Two strictly correlated electrons in a dot of 9 squares

In the continuous plane, the density ρ is constant on unit squares, listed with their lowest corners: A (0,0) 0.1, B (1,0) 0.3, C (2,0) 0.35, D (1,1) 0.1, E (2,1) 0.2, F (0,2) 0.4, G (1,2) 0.3, H (2,2) 0.1, J (3,2) 0.15. Pairs at distance d repel with w = 1/√(d² + 1). V is the least mean repulsion of any plan, a joint distribution of the 2 positions with density ρ.

Bounds on V are rounded outwards (lower ones down, upper ones up), and the constant κ is rounded up. Gaps come from the printed numbers.

With ∫rρ = (3.45, 3.2) and ∫r²ρ ≈ 14.73, the mean d² of a pair is at most about 2(14.73 − 22.14/2) = 7.32, which would need a fixed centre of mass. As w is falling and convex in d², V ≥ 0.346.

A plan on cell centres becomes a continuous one, with the same distances, when all particles slide together across their cells. This one gives V ≤ 0.390:
probability | cells | d² | repulsion, rounded
0.05 | AE | 5 | 0.408
0.05 | AH | 8 | 0.333
0.2 | BG | 4 | 0.447
0.05 | BH | 5 | 0.408
0.05 | BJ | 8 | 0.333
0.25 | CF | 8 | 0.333
0.1 | CG | 5 | 0.408
0.1 | DJ | 5 | 0.408
0.15 | EF | 5 | 0.408

For a lower bound, take any plan and round each coordinate up or down at random, independently and without bias, to a mesh of spacing h. That adds a variance of h²/6 on average, so if w″ ≤ κ the repulsion rises by at most κh²/6 for each pair and axis, or κh²/3 in all. Here w″ peaks at d² = 1.5, and κ = 0.203 suffices. Whatever the plan, each cell's weight goes equally to its corners, giving node occupations m. So for any potential u on the nodes, the rounded plan costs at least the mesh bound, Σmu + min(repulsion − Σu), minimized over all their configurations. For h = 1, with an optimal u rounded:
y = 0, x = 0, 1, 2, 3: m = 0.025, 0.1, 0.1625, 0.0875; u = 0, 0.075, 0.114, 0.071
y = 1, x = 0, 1, 2, 3: m = 0.025, 0.125, 0.2375, 0.1375; u = 0.075, 0.182, 0.221, 0.146
y = 2, x = 0, 1, 2, 3, 4: m = 0.1, 0.2, 0.175, 0.1125, 0.0375; u = 0.09, 0.196, 0.267, 0.16, 0.054
y = 3, x = 0, 1, 2, 3, 4: m = 0.1, 0.175, 0.1, 0.0625, 0.0375; u = 0.047, 0.121, 0.136, 0.086, 0.019
Rounded down, Σmu is 0.2899 and the minimum is 0.0653, with particles at (1, 1) and (3, 3).

Finer meshes, with upper bounds from sliding plans across cells of side h (the best of which stands for V in gap/V), give
h | nodes | mesh bound | κh²/3, rounded up | V ≥ | V ≤ | gap/V | time
1 | 18 | 0.355 | 0.068 | 0.287 | 0.390 | 28% | 0.01 s
1/2 | 53 | 0.3644 | 0.0170 | 0.3474 | 0.3751 | 7.5% | 0.02 s
1/3 | 106 | 0.3670 | 0.0076 | 0.3594 | 0.3715 | 3.3% | 0.03 s
1/4 | 177 | 0.3680 | 0.0043 | 0.3637 | 0.3704 | 1.8% | 0.06 s
1/6 | 373 | 0.3684 | 0.0019 | 0.3665 | 0.3697 | 0.87% | 0.2 s
1/8 | 641 | 0.36867 | 0.00106 | 0.36761 | 0.36934 | 0.47% | 0.6 s

Averages over the finest plan (uncertified):
one electron in | its partner's position | distance
A, around (0.5, 0.5) | (2.5, 2.0) | 2.5
B, around (1.5, 0.5) | (2.1, 2.7) | 2.5
C, around (2.5, 0.5) | (1.0, 2.5) | 2.5
D, around (1.5, 1.5) | (2.9, 2.2) | 2.6
E, around (2.5, 1.5) | (0.2, 2.0) | 2.5
F, around (0.5, 2.5) | (2.5, 1.0) | 2.6
G, around (1.5, 2.5) | (2.0, 0.3) | 2.4
H, around (2.5, 2.5) | (1.1, 0.5) | 2.5
J, around (3.5, 2.5) | (1.3, 1.2) | 2.7